19 strictly correlated electrons in a Gaussian dot with a dome-shaped core

In the continuous plane, 19 electrons have a density ρ that is the sum of a part ∝ (1 − r²/4)² for r < 2, holding 3, and a part ∝ exp(−r²/25), holding 16. Pairs at distance d repel with w = 1/d. V is the least mean repulsion of any plan, a joint distribution of the 19 positions with density ρ.

Bounds on V and on integrals are rounded outwards (lower ones down, upper ones up), and percentages come from the printed numbers unless stated otherwise. The tangent's constant term is rounded down.

For a closed-form bound, project each position stereographically to a unit vector X in three dimensions, with r = 2.3 on the equator. Then 1/d = cc′/|X − X′| for c² = 4.6/(5.29 + r²). By its tangent in |X − X′|² near 1.45², 1/|X − X′| is at least 0.7064 + 0.328 X·X′. The pair sums are squares of Σc and ΣcX less self-terms, and a mean square is at least the squared mean. With ∫ρc ≥ 10.32, ∫ρc² ≤ 6.506 and |∫ρcX| ≥ 0.17, this gives V ≥ ½[0.7064(10.32² − 6.506) + 0.328(0.17² − 6.506)] ≥ 34.2.

Upper bounds. The mean number N(r) within r is 1, 2, … at r = 0.611, 0.903, 1.17, 1.46, 1.83, 2.28, 2.68, 3.06, 3.43, 3.79, 4.16, 4.55, 4.95, 5.39, 5.89, 6.47, 7.21, 8.33. Cut ρ into 1900 thin annuli of equal weight, deal them into 100 equally likely configurations, optimize each one's angles and rotate it at random. Placing electrons at N(r) = t, 1 + t, 2 + t, … for 0 < t < 1 gives V ≤ 39.5152, the zigzag t, 2 − t, 2 + t, 4 − t, 4 + t, … gives 39.4269, and annealing the deal gives 39.3749 (10 s).

Lower bounds. Suppose w ≥ g = u(r) + u(r′) + Σ_{l≤L} K_l(r, r′) cos lθ at all radii and mutual angles θ, where each kernel K_l is positive semidefinite. Summed over all pairs and self-pairs, its term is a sum of squared multipole moments, which average at least those of ρ (zero for l > 0). So V ≥ 18∫ρu + ½∬ρρK₀ − ½Σ∫ρK_l(r, r). A semidefinite program finds g in 20 radial splines, and interval arithmetic checks it everywhere, lowering it slightly where needed. Gaps to the best plan are relative to its repulsion:
L | unknowns | V ≥ | gap | time | g at r = r′ = 3.6
0 | 210 | 28.8161 | 27% | 4 s | 0.139
1 | 420 | 35.8244 | 9.0% | 7 s | 0.196 + 0.086 cos θ
2 | 630 | 38.0867 | 3.3% | 7 s | 0.228 + 0.129 cos θ + 0.040 cos 2θ
3 | 840 | 38.9135 | 1.2% | 9 s | 0.250 + 0.161 cos θ + 0.065 cos 2θ + 0.021 cos 3θ
4 | 1050 | 39.2098 | 0.42% | 11 s | 0.264 + 0.183 cos θ + 0.082 cos 2θ + 0.034 cos 3θ + 0.010 cos 4θ
6 | 1470 | 39.3432 | 0.081% | 15 s | 0.277 + 0.204 cos θ + 0.099 cos 2θ + 0.047 cos 3θ + 0.020 cos 4θ + 0.007 cos 5θ + 0.002 cos 6θ
8 | 1890 | 39.3467 | 0.072% | 23 s | 0.277 + 0.205 cos θ + 0.100 cos 2θ + 0.048 cos 3θ + 0.021 cos 4θ + 0.008 cos 5θ + 0.002 cos 6θ
Terms of g under 0.0005 in size are left out.

So 39.3467 ≤ V ≤ 39.3749. What follows is uncertified. In the best plan, multipole fluctuations account for 3% of the unrounded gap (l = 0), 6% (l = 1), 7% (l = 2), 3% (l = 3), 4% (l = 5), 3% (l = 6) and 3% (l = 7). The rest is any other l, w − g on the plan's pairs, and discretization.

The bound's derivative approximates the Kantorovich potential v = δV/δρ; a trap −v would balance the repulsion. The last three columns are averages over the best plan, for an electron at r and for the count within r:
r | N(r) | ρ | v − v(10) | r² × outward force | distance to nearest neighbour | count's variance
0.26 | 0.19 | 0.90 | 5.75 | 0.04 | 1.2 | 0.2
0.47 | 0.61 | 0.84 | 5.59 | 0.21 | 1.2 | 0.2
1.1 | 2.74 | 0.54 | 4.83 | 1.63 | 1.2 | 0.3
1.7 | 4.68 | 0.24 | 4.06 | 3.35 | 1.5 | 0.6
2.5 | 6.54 | 0.16 | 3.25 | 5.40 | 1.9 | 0.5
3.2 | 8.38 | 0.14 | 2.70 | 7.33 | 2.3 | 0.5
4 | 10.56 | 0.11 | 2.17 | 9.92 | 2.7 | 1.0
4.7 | 12.39 | 0.084 | 1.77 | 12.13 | 2.9 | 0.6
5.6 | 14.44 | 0.058 | 1.32 | 14.44 | 3.3 | 1.1
6.8 | 16.48 | 0.032 | 0.826 | 16.63 | 3.8 | 0.2
9.1 | 18.42 | 0.0074 | 0.179 | 18.03 | 5.3 | 0.3
10 | 18.71 | 0.0037 | 0 | 18.22 | 6.0 | 0.2

How closely the rounded series for g follow w at r = r′ = 3.6 (rounded and not yet lowered, they can slightly exceed it):
θ | w | L = 1 | L = 2 | L = 4 | L = 8
15° | 1.064 | 0.279 | 0.387 | 0.541 | 0.608
30° | 0.537 | 0.270 | 0.360 | 0.458 | 0.485
45° | 0.363 | 0.257 | 0.319 | 0.359 | 0.361
60° | 0.278 | 0.239 | 0.273 | 0.276 | 0.277
75° | 0.228 | 0.218 | 0.227 | 0.221 | 0.228
90° | 0.196 | 0.196 | 0.188 | 0.192 | 0.196
105° | 0.175 | 0.174 | 0.160 | 0.175 | 0.174
120° | 0.160 | 0.153 | 0.144 | 0.161 | 0.160
150° | 0.144 | 0.122 | 0.136 | 0.142 | 0.144
180° | 0.139 | 0.110 | 0.139 | 0.139 | 0.139

Each program's dual is a relaxed pair distribution. In any plan 19 + 2⟨Σ_{i<j} cos lθ⟩ is a mean square, but these distributions need to keep it nonnegative only for l ≤ L:
l | L = 1 | L = 2 | L = 4 | L = 8 | plan
1 | 0.3 | 0.1 | 0.3 | 0.4 | 0.5
2 | −312 | 1.8 | 0.5 | 0.8 | 0.4
3 | 72 | −286 | 3 | 1.2 | 1.0
4 | 330 | 94 | 2.7 | 7 | 9
5 | −63 | 38 | −179 | 7 | 6
6 | −260 | 273 | 103 | 25 | 25